# A lower bound from separate bonds, with squares for the couplings between them: one C–H σ bond and one C–S σ bond of thiirane

Thiirane (C₂H₄S, SMILES C1CS1, with its heavy atoms numbered from the left). Bond lengths in Å: C2–S 1.80; C2–H7 1.08. We keep 4 electrons in 4 atom-centred combinations of RHF/cc-pVDZ orbitals, and freeze the other 28. They are 1 = sp(C2→S), 2 = sp(S→C2), 3 = sp(C2→H7), 4 = s(H7). Only the Coulomb integrals (pp|qq) and the larger exchange integrals (pq|pq) are kept, and the mean field of the others is included in h.

H = Σ h_pq E_pq + ½ Σ (pq|rs) (E_pq E_rs − δ_qr E_ps), where E_pq = a†_p↑ a_q↑ + a†_p↓ a_q↓. It is defined by these rounded integrals, in units of 10 millihartree, with h_pq = h_qp and (pq|rs) = (qp|rs) = (rs|pq). Any others are zero.
h11 = −187, h22 = −139, h33 = −191, h44 = −146, h12 = −28, h13 = −6, h14 = −2, h23 = −4, h24 = −4, h34 = −41
(11|11) = 71, (11|22) = 39, (11|33) = 63, (11|44) = 37, (22|22) = 56, (22|33) = 31, (22|44) = 23, (33|33) = 82, (33|44) = 50, (44|44) = 80
(13|13) = 6

Proved bounds are rounded outwards, the gaps between them come from the printed numbers, and a number after “at most” is rounded up. Means, estimates and other approximate numbers below are rounded one at a time, so a list of them can miss its exact total in the last digit, and one that shows as zero may just be small. The bounds and gains that are used to compare choices come from unrounded coefficients, so a proof with rounded ones can differ from them. Choices that are combined are tuned again together, so their gains do not simply add.

The aim is to bound the lowest energy E of 4 electrons from below, while solving nothing larger than two orbitals. Write E12 for E_pq with p = 1 and q = 2, n1 = E11, T12 = E12 + E21, d1 = n1 (n1 − 1)/2 for double occupation, and |X|² = X†X.

An exchange integral K = (pq|pq) contributes −½ K n_p n_q − 2K S_p·S_q + K P_pq to H, where S_p is the spin in orbital p and P_pq = (E_pq² + E_qp²)/2 moves a pair. Between fragments, count its first term as part of the Coulomb repulsion.

## Choosing the fragments

Keep together pairs of orbitals that form bonds in the Hartree–Fock state, and give each fragment the number of electrons that it has there, rounded:
A: orbitals 1 and 2, joined by h12 = −28, with two electrons
B: orbitals 3 and 4, joined by h34 = −41, with two electrons
Solving each bond in the mean field of the rest gives occupations near m = (1, 1, 1.1, 0.9). The potential that these put on each orbital from the other fragments is (99.3, 54.8, 91, 60). Measure each fragment's excess of electrons Q, and each bond's dipole D, from them:
QA = n1 + n2 − 2, QB = n3 + n4 − 2
DA = (n1 − n2)/2, DB = (n3 − n4)/2 − 0.1

Then, with the mean field's double counting as the constant,
H = −154.1 + HA + HB + W − 6 T13 − 2 T14 − 4 T23 − 4 T24 − 12 S1·S3 + 6 P13
HA = −87.7 n1 − 84.2 n2 + 71 d1 + 56 d2 + 39 n1 n2 − 28 T12
HB = −100 n3 − 86 n4 + 82 d3 + 80 d4 + 50 n3 n4 − 41 T34
W = 37.75 QA QB + 15.5 QA DB + 21.5 QB DA + 15 DA DB

## A trial state

Each bond's lowest singlet comes from a 3 × 3 matrix. With the electrons created in the order of their orbitals, up before down, the fragments' states are close to
φA = 38|20⟩ + 50|↑↓⟩ − 50|↓↑⟩ + 43|02⟩, with ⟨HA⟩ ≈ −178.06 and ⟨DA²⟩ ≈ 0.40
φB = 48|20⟩ + 50|↑↓⟩ − 50|↓↑⟩ + 36|02⟩, with ⟨HB⟩ ≈ −204.64 and ⟨DB²⟩ ≈ 0.41
From the unrounded means, their product Φ has an energy of about −536.82. Mixing in a little of what the couplings do to it, in amounts that are tuned numerically with the whole of H, gives
ψ = (1 − 0.08 DA DB + 0.02 E13 + 0.02 E14 + 0.03 E31 + 0.02 E32) Φ
and summing exactly over its determinants shows that E ≤ −537.04.

## A first bound

Each T lies between −2 and 2, so the hops between fragments contribute at least −32. Each P_pq − 2 S_p·S_q is at least −1, as its two parts act on different occupations, so the exchange contributes at least −6. W has only cross terms, and since 2xy ≥ −x² − y², it becomes a sum of squares once enough of each Q² and D² is added. What is added is subtracted from that fragment's Hamiltonian. The amounts are tuned numerically. A Q² costs nothing so long as the fragment still prefers its own number of electrons, but a D² costs its mean value, so the tuning keeps those small.

Completing squares exactly, with the last Q eliminated, confirms that
W + 34.8 QA² + 47.3 QB² + 11.9 DA² + 10.9 DB² ≥ 0.
Subtract from each fragment's Hamiltonian all the terms that were added for it to complete squares, and also μQ, with μ = −9, which changes nothing as the Q add up to zero. Its lowest levels with each number of electrons, rounded down, are then these.

| fragment | 0 | 1 | 2 | 3 | 4 |
| --- | --- | --- | --- | --- | --- |
| A | −157.20 | −160.78 | −183.07 | −173.71 | −182.00 |
| B | −207.31 | −193.56 | −209.23 | −180.43 | −181.31 |

Adding the lowest of each gives E ≥ −154.1 − 32 − 6 − 183.07 − 209.23 = −584.4.

The lower bound is at most 47.36 below the upper bound. Evaluating each nonnegative part in ψ shows where that slack lies.

| part | slack |
| --- | --- |
| the bound on the hops | 31.83 |
| the bound on the exchange | 6.01 |
| the quadratic form | 8.83 |
| fragment A, above its lowest level | 0.38 |
| fragment B, above its lowest level | 0.32 |
| rounding of the total and of the rows above | −0.01 |

## What to improve

The couplings lower the energy from Φ to ψ by only about 0.22, as they act at second order, while this bound pays for them at first order. The cure is to use squares whose large part gives zero on Φ.

For the hops, it may help to use each bond's bonding and antibonding orbitals, which are nearly full and nearly empty unless the bond is stretched. Name them after the bond, with a star for antibonding. Before normalizing, simple ones are
A = (1, 1) and A* = (1, −1) on orbitals 1 and 2, with ⟨nA*⟩ ≈ 0.02 in φA
B = (1, 1) and B* = (1, −1) on orbitals 3 and 4, with ⟨nB*⟩ ≈ 0.02 in φB
Between the normalized orbitals, the hops are
−8 T(A, B) − 2 T(A, B*) − 2 T(A*, B*)

With the best coefficients, better squares would gain this much (computed, not proved).

| better squares for | gain |
| --- | --- |
| the hops as they stand | 15.73 |
| the hops in terms of bonding and antibonding orbitals | 30.97 |
| the exchange | 4.51 |
| the dipoles | 8.92 |

Combined with the exchange and the dipoles, the two ways of treating the hops would gain about 32.90 and 45.15 in all, when tuned together. Treat the hops in terms of bonding and antibonding orbitals, the exchange and the dipoles.

Besides rounding, two things can make a proof fall short: its tuning leaves safety margins, and it doesn't split a coupling between two fragments if either unrounded part would be under a fifth of it.

## Squares for the hops that Pauli's principle blocks

A hop τ T between two nearly full orbitals p and q can hardly act. Summing over spin, |α a_p† − τ a_q†|²/α = τ T_pq + α (2 − n_p) + (τ²/α)(2 − n_q), in which both new terms nearly vanish on Φ. Between two nearly empty orbitals, use |α a_p + τ a_q|²/α in the same way. With α tuned, and rounding up,
−8 T(A, B) + 7.77(2 − nA) + 8.24(2 − nB) ≥ 0
−2 T(A*, B*) + 1.86 nA* + 2.16 nB* ≥ 0

## Squares for the charge transfer

Let [Q > 0] and [Q < 0] project on too many and too few electrons in the fragment of orbital p. Removing an electron from p either starts from Q > 0 or ends at Q < 0, so, summing over spin,
|α a_p [Q > 0] + τ a_q|²/α + |α′ a_p† [Q < 0] − τ a_q†|²/α′ = τ T_pq + α n_p [Q > 0] + (τ²/α) n_q + α′ (2 − n_p) [Q < 0] + (τ²/α′)(2 − n_q).
The terms with α and α′ act only on ionized fragments, whose levels have room to come down. A hop's coefficient can be split into a part τ for each of its ends, to use the room in both fragments. With tuned values, and rounding up,
−T(A, B*) + 1.7 nA [QA > 0] + 0.59 nB* + 16(2 − nA) [QA < 0] + 0.07(2 − nB*) ≥ 0
−T(A, B*) + 14 nB* [QB > 0] + 0.08 nA + 2.5(2 − nB*) [QB < 0] + 0.4(2 − nA) ≥ 0

## Squares for the exchange

The spin S_p of one orbital in a bond turns the bond's singlet into its triplet. So does the anti-Hermitian spin current S_pq − S_qp, where S_pq = ½ a_p† σ a_q with σ the Pauli matrices. A combination Y of the two annihilates the singlet if, apart from its sign, the current's coefficient is the covalent amplitude divided by the sum of the ionic ones. Rounding that gives
Y1 = S1 − 0.62(S12 − S21)
Y3 = S3 − 0.6(S34 − S43)

For a spin S_r in another fragment, summing over components, |α Y_p + ½ τ S_r|²/α = τ S_p·S_r + α |Y_p|² + (τ²/4α) S_r², and α can grow until an excited level of p's fragment comes down to its ground state. With tuned values, and rounding up,
−3 S1·S3 + 11|Y1|² + 0.21 S3² ≥ 0
−9 S1·S3 + 34|Y3|² + 0.6 S1² ≥ 0

Removing a pair from orbital p, with b_p = a_p↓ a_p↑, either starts from Q > 0 in its fragment or ends at Q < −1. With brackets for the projectors on these, and e_p = 1 − n_p + d_p for an empty orbital, the squares |α b_p [Q > 0] + τ b_q|²/α + |α′ b_p† [Q < −1] + τ b_q†|²/α′ give, after rounding up,
2 P13 + 17 d1 [QA > 0] + 0.24 d3 + 18 e1 [QA < −1] + 0.23 e3 ≥ 0
4 P13 + 23 d3 [QB > 0] + 0.7 d1 + 39 e3 [QB < −1] + 0.42 e1 ≥ 0

## Squares for the dispersion

Give half of each product of two dipoles to each of its bonds. The terms of W with a dipole are then Σ D V, where the fields are
VA = 21.5 QB + 7.5 DB
VB = 15.5 QA + 7.5 DA
D doesn't vanish on a bond's state φ, but the anti-Hermitian current E_pq − E_qp excites φ in nearly the same way. So R = D + y (E_pq − E_qp) nearly annihilates it, when y minimizes the length of Rφ:
RA = DA − 0.4(E12 − E21), with ⟨|RA|²⟩ ≈ 0.003 in φA
RB = DB − 0.41(E34 − E43), with ⟨|RB|²⟩ ≈ 0.001 in φB
The current drops out of the cross term of the square w |R + V/2w|² = w |R|² + D V + V²/4w, because it commutes with V. That replaces D V by −V²/4w, a polarization energy, and subtracts w |R|² from the bond's Hamiltonian. So w can grow until that brings one of the bond's other levels down to φ. Tuning all the coefficients together gives w = 23.6 for A and w = 33.4 for B. What is left of W is its terms with two Q, which we call W′.

## The improved bound

Completing squares exactly, with the last Q eliminated, confirms that
W′ − VA²/94.4 − VB²/133.6 + 24.1 QA² + 32.3 QB² + 0.7 DA² + DB² ≥ 0.
Subtract from each fragment's Hamiltonian all the terms that were added for it to complete squares, and also μQ, with μ = −7, which changes nothing as the Q add up to zero. Its lowest levels with each number of electrons, rounded down, are then these.

| fragment | 0 | 1 | 2 | 3 | 4 |
| --- | --- | --- | --- | --- | --- |
| A | −177.16 | −177.77 | −179.46 | −178.63 | −168.18 |
| B | −204.40 | −204.62 | −205.73 | −202.20 | −182.29 |

Adding the lowest of each gives E ≥ −154.1 − 179.46 − 205.73 = −539.29.

The lower bound is at most 2.25 below the upper bound. Evaluating each nonnegative part in ψ shows where that slack lies.

| part | slack |
| --- | --- |
| the squares for T(A, B) | 0.42 |
| the squares for T(A, B*) | 0.18 |
| the squares for T(A*, B*) | 0.10 |
| the squares for S1·S3 | 0.38 |
| the squares for P13 | 0.34 |
| the square with RA | 0.15 |
| the square with RB | 0.06 |
| the quadratic form | 0.30 |
| fragment A, above its lowest level | 0.21 |
| fragment B, above its lowest level | 0.11 |

## Result

So −539.29 ≤ E ≤ −537.04 is proved for this Hamiltonian. The window is 2.25 wide (about 23 millihartree). Diagonalizing in floating point gives E ≈ −537.20, which isn't part of the proof.

# The same method for one C–H σ bond and one C–S σ bond of thiirane with its C2–H7 bond stretched to 1.85 Å

Thiirane (C₂H₄S, SMILES C1CS1, with its heavy atoms numbered from the left), with its C2–H7 bond stretched from 1.08 to 1.85 Å. Bond lengths in Å: C2–S 1.80. We keep 4 electrons in 4 atom-centred combinations of RHF/cc-pVDZ orbitals, and freeze the other 28. They are 1 = sp(C2→S), 2 = sp(S→C2), 3 = sp(C2→H7), 4 = s(H7). Only the Coulomb integrals (pp|qq) and the larger exchange integrals (pq|pq) are kept, and the mean field of the others is included in h.

H = Σ h_pq E_pq + ½ Σ (pq|rs) (E_pq E_rs − δ_qr E_ps), where E_pq = a†_p↑ a_q↑ + a†_p↓ a_q↓. It is defined by these rounded integrals, in units of 10 millihartree, with h_pq = h_qp and (pq|rs) = (qp|rs) = (rs|pq). Any others are zero.
h11 = −172, h22 = −135, h33 = −164, h44 = −125, h12 = −28, h13 = −5, h23 = −1, h24 = −1, h34 = −14
(11|11) = 73, (11|22) = 39, (11|33) = 57, (11|44) = 27, (22|22) = 56, (22|33) = 30, (22|44) = 19, (33|33) = 66, (33|44) = 34, (44|44) = 65
(13|13) = 5

The aim is to bound the lowest energy E of 4 electrons from below, while solving nothing larger than two orbitals.

## Choosing the fragments

Keep together pairs of orbitals that form bonds in the Hartree–Fock state, and give each fragment the number of electrons that it has there, rounded:
A: orbitals 1 and 2, joined by h12 = −28, with two electrons
B: orbitals 3 and 4, joined by h34 = −14, with two electrons
Solving each bond in the mean field of the rest gives occupations near m = (1, 1, 1, 1). The potential that these put on each orbital from the other fragments is (81.5, 49, 84.5, 46). Measure each fragment's excess of electrons Q, and each bond's dipole D, from them:
QA = n1 + n2 − 2, QB = n3 + n4 − 2
DA = (n1 − n2)/2, DB = (n3 − n4)/2

Then, with the mean field's double counting as the constant,
H = −130.5 + HA + HB + W − 5 T13 − T23 − T24 − 10 S1·S3 + 5 P13
HA = −90.5 n1 − 86 n2 + 73 d1 + 56 d2 + 39 n1 n2 − 28 T12
HB = −79.5 n3 − 79 n4 + 66 d3 + 65 d4 + 34 n3 n4 − 14 T34
W = 32.625 QA QB + 19.25 QA DB + 16.25 QB DA + 16.5 DA DB

## A trial state

Each bond's lowest singlet comes from a 3 × 3 matrix. With the electrons created in the order of their orbitals, up before down, the fragments' states are close to
φA = 38|20⟩ + 50|↑↓⟩ − 50|↓↑⟩ + 42|02⟩, with ⟨HA⟩ ≈ −182.27 and ⟨DA²⟩ ≈ 0.39
φB = 30|20⟩ + 50|↑↓⟩ − 50|↓↑⟩ + 29|02⟩, with ⟨HB⟩ ≈ −140.87 and ⟨DB²⟩ ≈ 0.26
From the unrounded means, their product Φ has an energy of about −453.65. Mixing in a little of what the couplings do to it, in amounts that are tuned numerically with the whole of H, gives
ψ = (1 − 0.12 DA DB + 0.05 E13 − 0.02 E23 + 0.06 E31 + 0.03 E32) Φ
and summing exactly over its determinants shows that E ≤ −454.21.

## A first bound

Each T lies between −2 and 2, so the hops between fragments contribute at least −14. Each P_pq − 2 S_p·S_q is at least −1, as its two parts act on different occupations, so the exchange contributes at least −5.

Completing squares exactly, with the last Q eliminated, confirms that
W + 36.8 QA² + 28.6 QB² + 11.6 DA² + 14.7 DB² ≥ 0.
Subtract from each fragment's Hamiltonian all the terms that were added for it to complete squares, and also μQ, with μ = −15, which changes nothing as the Q add up to zero. Its lowest levels with each number of electrons, rounded down, are then these.

| fragment | 0 | 1 | 2 | 3 | 4 |
| --- | --- | --- | --- | --- | --- |
| A | −177.20 | −171.05 | −187.10 | −175.64 | −185.20 |
| B | −144.40 | −140.53 | −145.34 | −135.53 | −134.40 |

Adding the lowest of each gives E ≥ −130.5 − 14 − 5 − 187.1 − 145.34 = −481.94.

The lower bound is at most 27.73 below the upper bound.

| part | slack |
| --- | --- |
| the bound on the hops | 13.33 |
| the bound on the exchange | 5.02 |
| the quadratic form | 8.12 |
| fragment A, above its lowest level | 0.48 |
| fragment B, above its lowest level | 0.78 |

## What to improve

The couplings lower the energy from Φ to ψ by only about 0.56, as they act at second order, while this bound pays for them at first order.

For the hops, it may help to use each bond's bonding and antibonding orbitals, which are nearly full and nearly empty unless the bond is stretched. Before normalizing, simple ones are
A = (1, 1) and A* = (1, −1) on orbitals 1 and 2, with ⟨nA*⟩ ≈ 0.03 in φA
B = (1, 1) and B* = (1, −1) on orbitals 3 and 4, with ⟨nB*⟩ ≈ 0.12 in φB
Between the normalized orbitals, the hops are
−3.5 T(A, B) − 2.5 T(A, B*) − 1.5 T(A*, B) − 2.5 T(A*, B*)

With the best coefficients, better squares would gain this much (computed, not proved).

| better squares for | gain |
| --- | --- |
| the hops as they stand | 7.66 |
| the hops in terms of bonding and antibonding orbitals | 11.08 |
| the exchange | 3.39 |
| the dipoles | 8.59 |

Combined with the exchange and the dipoles, the two ways of treating the hops would gain about 21.57 and 23.74 in all, when tuned together. Treat the hops in terms of bonding and antibonding orbitals, the exchange and the dipoles.

## Squares for the hops that Pauli's principle blocks

With α tuned, and rounding up,
−3.5 T(A, B) + 5.7(2 − nA) + 2.15(2 − nB) ≥ 0
−2.5 T(A*, B*) + 3.53 nA* + 1.78 nB* ≥ 0

## Squares for the charge transfer

With tuned values, and rounding up,
−T(A, B*) + 1.6 nA [QA > 0] + 0.63 nB* + 7.6(2 − nA) [QA < 0] + 0.14(2 − nB*) ≥ 0
−1.5 T(A, B*) + 9.4 nB* [QB > 0] + 0.24 nA + 1.6(2 − nB*) [QB < 0] + 1.41(2 − nA) ≥ 0
−1.5 T(A*, B) + 2.8 nB [QB > 0] + 0.81 nA* + 8(2 − nB) [QB < 0] + 0.29(2 − nA*) ≥ 0

## Squares for the exchange

The spin S_p of one orbital in a bond turns the bond's singlet into its triplet. So does the anti-Hermitian spin current S_pq − S_qp, where S_pq = ½ a_p† σ a_q with σ the Pauli matrices. A combination Y of the two annihilates the singlet if, apart from its sign, the current's coefficient is the covalent amplitude divided by the sum of the ionic ones. Rounding that gives
Y1 = S1 − 0.63(S12 − S21)

With tuned values, and rounding up,
−10 S1·S3 + 18|Y1|² + 1.39 S3² ≥ 0

Removing a pair from orbital p, with b_p = a_p↓ a_p↑, either starts from Q > 0 in its fragment or ends at Q < −1. With brackets for the projectors on these, and e_p = 1 − n_p + d_p for an empty orbital, the squares |α b_p [Q > 0] + τ b_q|²/α + |α′ b_p† [Q < −1] + τ b_q†|²/α′ give
5 P13 + 17 d1 [QA > 0] + 1.48 d3 + 21 e1 [QA < −1] + 1.2 e3 ≥ 0

## Squares for the dispersion

The terms of W with a dipole are then Σ D V, where the fields are
VA = 16.25 QB + 8.25 DB
VB = 19.25 QA + 8.25 DA
D doesn't vanish on a bond's state φ, but the anti-Hermitian current E_pq − E_qp excites φ in nearly the same way. So R = D + y (E_pq − E_qp) nearly annihilates it, when y minimizes the length of Rφ:
RA = DA − 0.4(E12 − E21), with ⟨|RA|²⟩ ≈ 0.002 in φA
RB = DB − 0.29(E34 − E43), with ⟨|RB|²⟩ ≈ 0.000 in φB
Tuning all the coefficients together gives w = 22.4 for A and w = 28.9 for B.

## The improved bound

Completing squares exactly, with the last Q eliminated, confirms that
W′ − VA²/89.6 − VB²/115.6 + 25.5 QA² + 18.6 QB² + 1.3 DA² + 1.7 DB² ≥ 0.
Subtract from each fragment's Hamiltonian all the terms that were added for it to complete squares, and also μQ, with μ = −14.5, which changes nothing as the Q add up to zero. Its lowest levels with each number of electrons, rounded down, are then these.

| fragment | 0 | 1 | 2 | 3 | 4 |
| --- | --- | --- | --- | --- | --- |
| A | −182.00 | −183.75 | −184.40 | −183.74 | −170.36 |
| B | −128.38 | −142.87 | −143.36 | −142.87 | −126.10 |

Adding the lowest of each gives E ≥ −130.5 − 184.4 − 143.36 = −458.26.

The lower bound is at most 4.05 below the upper bound.

| part | slack |
| --- | --- |
| the squares for T(A, B) | 0.41 |
| the squares for T(A, B*) | 0.53 |
| the squares for T(A*, B) | 0.44 |
| the squares for T(A*, B*) | 0.32 |
| the squares for S1·S3 | 0.79 |
| the squares for P13 | 0.39 |
| the square with RA | 0.11 |
| the square with RB | 0.10 |
| the quadratic form | 0.55 |
| fragment A, above its lowest level | 0.32 |
| fragment B, above its lowest level | 0.10 |
| rounding of the total and of the rows above | −0.01 |

## Result

So −458.26 ≤ E ≤ −454.21 is proved for this Hamiltonian. The window is 4.05 wide (about 41 millihartree). Diagonalizing in floating point gives E ≈ −454.34, which isn't part of the proof.

# The same method for one C–H σ bond and one C–S σ bond of thiirane with its C2–H7 bond stretched to 2.75 Å

Thiirane (C₂H₄S, SMILES C1CS1, with its heavy atoms numbered from the left), with its C2–H7 bond stretched from 1.08 to 2.75 Å. Bond lengths in Å: C2–S 1.80. We keep 4 electrons in 4 atom-centred combinations of RHF/cc-pVDZ orbitals, and freeze the other 28. They are 1 = sp(C2→S), 2 = sp(S→C2), 3 = sp(C2→H7), 4 = s(H7). Only the Coulomb integrals (pp|qq) and the larger exchange integrals (pq|pq) are kept, and the mean field of the others is included in h.

H = Σ h_pq E_pq + ½ Σ (pq|rs) (E_pq E_rs − δ_qr E_ps), where E_pq = a†_p↑ a_q↑ + a†_p↓ a_q↓. It is defined by these rounded integrals, in units of 10 millihartree, with h_pq = h_qp and (pq|rs) = (qp|rs) = (rs|pq). Any others are zero.
h11 = −162, h22 = −132, h33 = −144, h44 = −104, h12 = −28, h13 = −5, h14 = 1, h23 = 1, h34 = −6
(11|11) = 73, (11|22) = 39, (11|33) = 54, (11|44) = 20, (22|22) = 56, (22|33) = 30, (22|44) = 16, (33|33) = 57, (33|44) = 23, (44|44) = 56
(13|13) = 4

The aim is to bound the lowest energy E of 4 electrons from below, while solving nothing larger than two orbitals.

## Choosing the fragments

Keep together pairs of orbitals that form bonds in the Hartree–Fock state, and give each fragment the number of electrons that it has there, rounded:
A: orbitals 1 and 2, joined by h12 = −28, with two electrons
B: orbitals 3 and 4, joined by h34 = −6, with two electrons
Solving each bond in the mean field of the rest gives occupations near m = (1, 1, 1, 1). The potential that these put on each orbital from the other fragments is (72, 46, 82, 36). Measure each fragment's excess of electrons Q, and each bond's dipole D, from them:
QA = n1 + n2 − 2, QB = n3 + n4 − 2
DA = (n1 − n2)/2, DB = (n3 − n4)/2

Then, with the mean field's double counting as the constant,
H = −118 + HA + HB + W − 5 T13 + T14 + T23 − 8 S1·S3 + 4 P13
HA = −90 n1 − 86 n2 + 73 d1 + 56 d2 + 39 n1 n2 − 28 T12
HB = −62 n3 − 68 n4 + 57 d3 + 56 d4 + 23 n3 n4 − 6 T34
W = 29.5 QA QB + 23 QA DB + 13 QB DA + 18 DA DB

## A trial state

Each bond's lowest singlet comes from a 3 × 3 matrix. With the electrons created in the order of their orbitals, up before down, the fragments' states are close to
φA = 38|20⟩ + 50|↑↓⟩ − 50|↓↑⟩ + 42|02⟩, with ⟨HA⟩ ≈ −181.79 and ⟨DA²⟩ ≈ 0.39
φB = 14|20⟩ + 50|↑↓⟩ − 50|↓↑⟩ + 19|02⟩, with ⟨HB⟩ ≈ −110.96 and ⟨DB²⟩ ≈ 0.10
From the unrounded means, their product Φ has an energy of about −410.73. Mixing in a little of what the couplings do to it, in amounts that are tuned numerically with the whole of H, gives
ψ = (1 − 0.12 DA DB + 0.1 E13 − 0.06 E23 + 0.06 E31 + 0.02 E32) Φ
and summing exactly over its determinants shows that E ≤ −411.45.

## A first bound

Each T lies between −2 and 2, so the hops between fragments contribute at least −14. Each P_pq − 2 S_p·S_q is at least −1, as its two parts act on different occupations, so the exchange contributes at least −4.

Completing squares exactly, with the last Q eliminated, confirms that
W + 37.1 QA² + 20.6 QB² + 11 DA² + 19.2 DB² ≥ 0.
Subtract from each fragment's Hamiltonian all the terms that were added for it to complete squares, and also μQ, with μ = −15, which changes nothing as the Q add up to zero. Its lowest levels with each number of electrons, rounded down, are then these.

| fragment | 0 | 1 | 2 | 3 | 4 |
| --- | --- | --- | --- | --- | --- |
| A | −178.40 | −170.93 | −186.36 | −175.10 | −185.40 |
| B | −112.40 | −112.11 | −114.33 | −109.85 | −107.40 |

Adding the lowest of each gives E ≥ −118 − 14 − 4 − 186.36 − 114.33 = −436.69.

The lower bound is at most 25.24 below the upper bound.

| part | slack |
| --- | --- |
| the bound on the hops | 12.81 |
| the bound on the exchange | 4.03 |
| the quadratic form | 6.38 |
| fragment A, above its lowest level | 0.50 |
| fragment B, above its lowest level | 1.51 |
| rounding of the total and of the rows above | 0.01 |

## What to improve

The couplings lower the energy from Φ to ψ by only about 0.72, as they act at second order, while this bound pays for them at first order.

For the hops, it may help to use each bond's bonding and antibonding orbitals, which are nearly full and nearly empty unless the bond is stretched. Before normalizing, simple ones are
A = (1, 1) and A* = (1, −1) on orbitals 1 and 2, with ⟨nA*⟩ ≈ 0.03 in φA
B = (1, 1) and B* = (1, −1) on orbitals 3 and 4, with ⟨nB*⟩ ≈ 0.41 in φB
Between the normalized orbitals, the hops are
−1.5 T(A, B) − 2.5 T(A, B*) − 2.5 T(A*, B) − 3.5 T(A*, B*)

With the best coefficients, better squares would gain this much (computed, not proved).

| better squares for | gain |
| --- | --- |
| the hops as they stand | 6.59 |
| the hops in terms of bonding and antibonding orbitals | 9.17 |
| the exchange | 2.84 |
| the dipoles | 6.67 |

Combined with the exchange and the dipoles, the two ways of treating the hops would gain about 17.56 and 18.05 in all, when tuned together. Treat the hops in terms of bonding and antibonding orbitals, the exchange and the dipoles.

## Squares for the hops that Pauli's principle blocks

With α tuned, and rounding up,
−1.5 T(A, B) + 3.3(2 − nA) + 0.69(2 − nB) ≥ 0
−3.5 T(A*, B*) + 6.49 nA* + 1.89 nB* ≥ 0

Bond B doesn't fit that premise well: 2 − nB and nB* both have a mean of about 0.41 in Φ, so its terms don't nearly vanish, and its squares, though still valid, can leave more slack.

## Squares for the charge transfer

With tuned values, and rounding up,
−T(A, B*) + 1.6 nA [QA > 0] + 0.63 nB* + 4(2 − nA) [QA < 0] + 0.25(2 − nB*) ≥ 0
−1.5 T(A, B*) + 5.1 nB* [QB > 0] + 0.45 nA + 1.33(2 − nB*) [QB < 0] + 1.7(2 − nA) ≥ 0
−2 T(A*, B) + 5.9 nA* [QA > 0] + 0.68 nB + 4.5(2 − nA*) [QA < 0] + 0.89(2 − nB) ≥ 0
−0.5 T(A*, B) + 0.73 nB [QB > 0] + 0.35 nA* + 1.5(2 − nB) [QB < 0] + 0.17(2 − nA*) ≥ 0

## Squares for the exchange

The spin S_p of one orbital in a bond turns the bond's singlet into its triplet. So does the anti-Hermitian spin current S_pq − S_qp, where S_pq = ½ a_p† σ a_q with σ the Pauli matrices. A combination Y of the two annihilates the singlet if, apart from its sign, the current's coefficient is the covalent amplitude divided by the sum of the ionic ones. Rounding that gives
Y1 = S1 − 0.63(S12 − S21)

With tuned values, and rounding up,
−8 S1·S3 + 9.15|Y1|² + 1.75 S3² ≥ 0

Removing a pair from orbital p, with b_p = a_p↓ a_p↑, either starts from Q > 0 in its fragment or ends at Q < −1. With brackets for the projectors on these, and e_p = 1 − n_p + d_p for an empty orbital, the squares |α b_p [Q > 0] + τ b_q|²/α + |α′ b_p† [Q < −1] + τ b_q†|²/α′ give
2 P13 + 2.38 d1 [QA > 0] + 1.69 d3 + 10 e1 [QA < −1] + 0.4 e3 ≥ 0
2 P13 + 4.6 d3 [QB > 0] + 0.87 d1 + 15 e3 [QB < −1] + 0.27 e1 ≥ 0

## Squares for the dispersion

The terms of W with a dipole are then Σ D V, where the fields are
VA = 13 QB + 9 DB
VB = 23 QA + 9 DA
D doesn't vanish on a bond's state φ, but the anti-Hermitian current E_pq − E_qp excites φ in nearly the same way. So R = D + y (E_pq − E_qp) nearly annihilates it, when y minimizes the length of Rφ:
RA = DA − 0.4(E12 − E21), with ⟨|RA|²⟩ ≈ 0.002 in φA
RB = DB − 0.16(E34 − E43), with ⟨|RB|²⟩ ≈ 0.003 in φB
Tuning all the coefficients together gives w = 22.1 for A and w = 24.4 for B.

## The improved bound

Completing squares exactly, with the last Q eliminated, confirms that
W′ − VA²/88.4 − VB²/97.6 + 27.3 QA² + 13.3 QB² + 2.5 DA² + 2.7 DB² ≥ 0.
Subtract from each fragment's Hamiltonian all the terms that were added for it to complete squares, and also μQ, with μ = −18, which changes nothing as the Q add up to zero. Its lowest levels with each number of electrons, rounded down, are then these.

| fragment | 0 | 1 | 2 | 3 | 4 |
| --- | --- | --- | --- | --- | --- |
| A | −182.81 | −184.29 | −184.73 | −183.95 | −173.03 |
| B | −113.92 | −115.73 | −116.08 | −115.42 | −96.55 |

Adding the lowest of each gives E ≥ −118 − 184.73 − 116.08 = −418.81.

The lower bound is at most 7.36 below the upper bound.

| part | slack |
| --- | --- |
| the squares for T(A, B) | 0.33 |
| the squares for T(A, B*) | 1.36 |
| the squares for T(A*, B) | 1.31 |
| the squares for T(A*, B*) | 0.81 |
| the squares for S1·S3 | 1.19 |
| the squares for P13 | 0.36 |
| the square with RA | 0.12 |
| the square with RB | 0.33 |
| the quadratic form | 0.87 |
| fragment A, above its lowest level | 0.28 |
| fragment B, above its lowest level | 0.39 |
| rounding of the total and of the rows above | 0.01 |

## Result

So −418.81 ≤ E ≤ −411.45 is proved for this Hamiltonian. The window is 7.36 wide (about 74 millihartree). Diagonalizing in floating point gives E ≈ −411.56, which isn't part of the proof.